Relaxation rate of the Fredrickson–Andersen chain

In equilibrium the sites of an infinite chain independently hold 0 or 1, with probabilities 1/4 and 3/4. Site i is redrawn at rate 1 if at least one of the sets {i − 1} and {i + 1} holds only 1's, and is frozen otherwise. Bound the generator's gap Δ.

All bounds are rounded outwards (lower ones down, upper ones up). The percentage width comes from the printed bounds.

Minus the generator is H = Σhᵢ, where hᵢ = g(1 − average over site i), and the rate g depends on the context, which is written with a dot for that site. A site with 1 on its right is always mobile, so that string can spread to free any site, and only constants are invariant.

On 2 free sites (in parentheses) between fixed ones, the nonzero blocks of H are
0(00,01,10,11)1 (and 1 more with this spectrum): [[3,−3,0,0], [−1,4,0,−3], [0,0,3,−3], [0,−1,−1,2]]/4, eigenvalues 0, 1/2, 1, 3/2
0(01,10,11)0: [[3,0,−3], [0,3,−3], [−1,−1,2]]/4, eigenvalues 0, 3/4, 5/4
1(00,01,10,11)1: [[6,−3,−3,0], [−1,4,0,−3], [−1,0,4,−3], [0,−1,−1,2]]/4, eigenvalues 0, 1 (×2), 2

On 3 free sites, the slowest blocks of H are
0(000,001,010,011,100,101,110,111)1 (and 1 more with this spectrum): [[3,−3,0,0,0,0,0,0], [−1,4,0,−3,0,0,0,0], [0,0,6,−3,0,0,−3,0], [0,−1,−1,5,0,0,0,−3], [0,0,0,0,6,−3,−3,0], [0,0,0,0,−1,4,0,−3], [0,0,−1,0,−1,0,5,−3], [0,0,0,−1,0,−1,−1,3]]/4, characteristic polynomial x(x − 1)(2x − 3)(128x⁵ − 832x⁴ + 2008x³ − 2216x² + 1098x − 189), eigenvalues 0, 0.363, 0.812, 1, 1.18, …
0(001,010,011,100,101,110,111)0: [[3,0,−3,0,0,0,0], [0,6,−3,0,0,−3,0], [−1,−1,5,0,0,0,−3], [0,0,0,3,0,−3,0], [0,0,0,0,3,0,−3], [0,−1,0,−1,0,5,−3], [0,0,−1,0,−1,−1,3]]/4, characteristic polynomial x(2x − 1)(2x − 3)(128x⁴ − 640x³ + 1104x² − 780x + 189), eigenvalues 0, 1/2, 0.538, 0.954, 1.31, …

A short certificate, checked exactly, is M = 0.5{h₁,h₂} + 0.5{h₂,h₃} + {h₁,h₃} + ΣᵢΣ_P aᵢ(P) Pᵢ ≥ 0, where h = ΣP, with one projector P for each context:
context | a₁, a₂, a₃ | 1 − Σa
0·1 | 0.22, 0.45, 0.21 | 0.12
1·0 | 0.2, 0.45, 0.23 | 0.12
1·1 | 0.17, 0.55, 0.16 | 0.12
The anticommutators have total weight 1 at each distance up to 2, as in H², and farther terms commute and have products ≥ 0. So the translates of M add up to at most H² − 0.12H, and Δ ≥ 0.12.

Upper bounds. A test function Σₓe^(ikx)uₓ gives Δ ≤ f/S, its Dirichlet form over its variance, per site. Below, [w] is 1 where the string w occurs and 0 elsewhere. For u = [000000] at k = 0, f sums probability × rate × |change|² over one direction of each move that contributes: 00000(1→0)1 9/16384 × 1/4 × 1; 1(1→0)00000 9/16384 × 1/4 × 1. S is the Fourier sum of the covariances at all distances, and both come from unrounded values. The best few distinct bounds from each length of string, with k the best multiple of π/2 or π/3 for each u:
u | mean | covariance at distance 0, 1, … | k | S | f | Δ ≤
[0] | 1/4 | 3/16 | 0 | 3/16 | 45/256 | 15/16
[00] | 1/16 | 15/256, 3/256 | 0 | 21/256 | 9/128 | 6/7
[11] | 9/16 | 63/256, 27/256 | 0 | 117/256 | 63/128 | 14/13
[000] | 1/64 | 63/4096, 15/4096, 3/4096 | 0 | 99/4096 | 9/512 | 8/11
[101] | 9/64 | 495/4096, −81/4096, 27/4096 | π | 711/4096 | 81/512 | 72/79
[0000] | 1/256 | 255/65536, 63/65536, 15/65536, 3/65536 | 0 | 417/65536 | 9/2048 | 96/139
[00000] | 1/1024 | 0.000976, 0.000243, 0.0000601, 0.0000143, … | 0 | 1695/1048576 | 9/8192 | 384/565
[000000] | 1/4096 | 0.000244, 0.0000610, 0.0000152, 3.76×10⁻⁶, … | 0 | 6813/16777216 | 9/32768 | 512/757
Optimizing u on 2, 3, 7, 9 sites (2, 4, 64, 256 parameters, 0.3 s) gives Δ ≤ 0.827, 0.627, 0.440, 0.414 at k = 0.

Lower bounds. Let εₘ be the least nonzero level of m consecutive terms with the worst fixed boundary. Terms more than 1 apart commute, so their products are ≥ 0, and ‖h‖ ≤ 1. Squaring the block and adding its translates, as Knabe did, then gives Δ ≥ (mεₘ − 1)/(m − 1). Gosset and Mozgunov's weights j(m + 1 − j) on the terms give (75/77)(ε₈ − 1/15) at m = 8. More flexibly, a semidefinite program makes Σᵢⱼhᵢhⱼ/(m − |i − j|) − γΣhᵢ/m + Y⊗1 − 1⊗Y ≥ 0 on the block, where Y acts on the excited states of m − 1 terms, within each class of strings that they connect. Over all translates Y cancels and only distant products are missing, so H² ≥ γH and Δ ≥ γ.
m | largest matrix | εₘ ≥ | that boundary | Knabe | Gosset–Mozgunov | unknowns in Y | γ | seconds
2 | 4 | 1/2 | 0…1 | none | none | 3 | 0.00797 | 0.01
3 | 8 | 0.3631 | 0…1 | 0.0446 | 0.0876 | 21 | 0.156 | 0.02
4 | 16 | 0.2990 | 0…1 | 0.0653 | 0.117 | 105 | 0.176 | 0.02
5 | 32 | 0.2639 | 0…1 | 0.0798 | 0.132 | 465 | 0.179 | 0.08
6 | 64 | 0.2425 | 0…1 | 0.091 | 0.140 | 1953 | 0.179 | 2
7 | 128 | 0.2284 | 0…1 | 0.0998 | 0.145 | 8001 | 0.179 | 69
8 | 256 | 0.2186 | 0…1 | 0.106 | 0.147 | – | not run | 0.1

What mattered at m = 6. Each version of that inequality is limited by a worst block state (uncertified), whose products at distance 0, 1, … add up to about the best γ, in units of its energy. With Y = 0 it has 6, 18, 26, 26, 18, 6% of its energy on successive terms (averaged over degenerate states), whereas Y forces equal shares.
version | % of its energy in the leading contexts | products by distance | γ
Y = 0 | 0·1: 49, 1·0: 49, 1·1: 2 | 1.0000, −0.9366, 0.0346, 0.0017, 0.0001, ≈0 | 0.0997
no products beyond distance 1 | 0·1: 46, 1·0: 46, 1·1: 8 | 1.000, −0.882 | 0.118
full | 0·1: 49, 1·0: 49, 1·1: 2 | 1.000, −0.853, 0.031, 0.002, ≈0, ≈0 | 0.179

So 0.179 ≤ Δ ≤ 0.414, a width of 57% of the upper bound.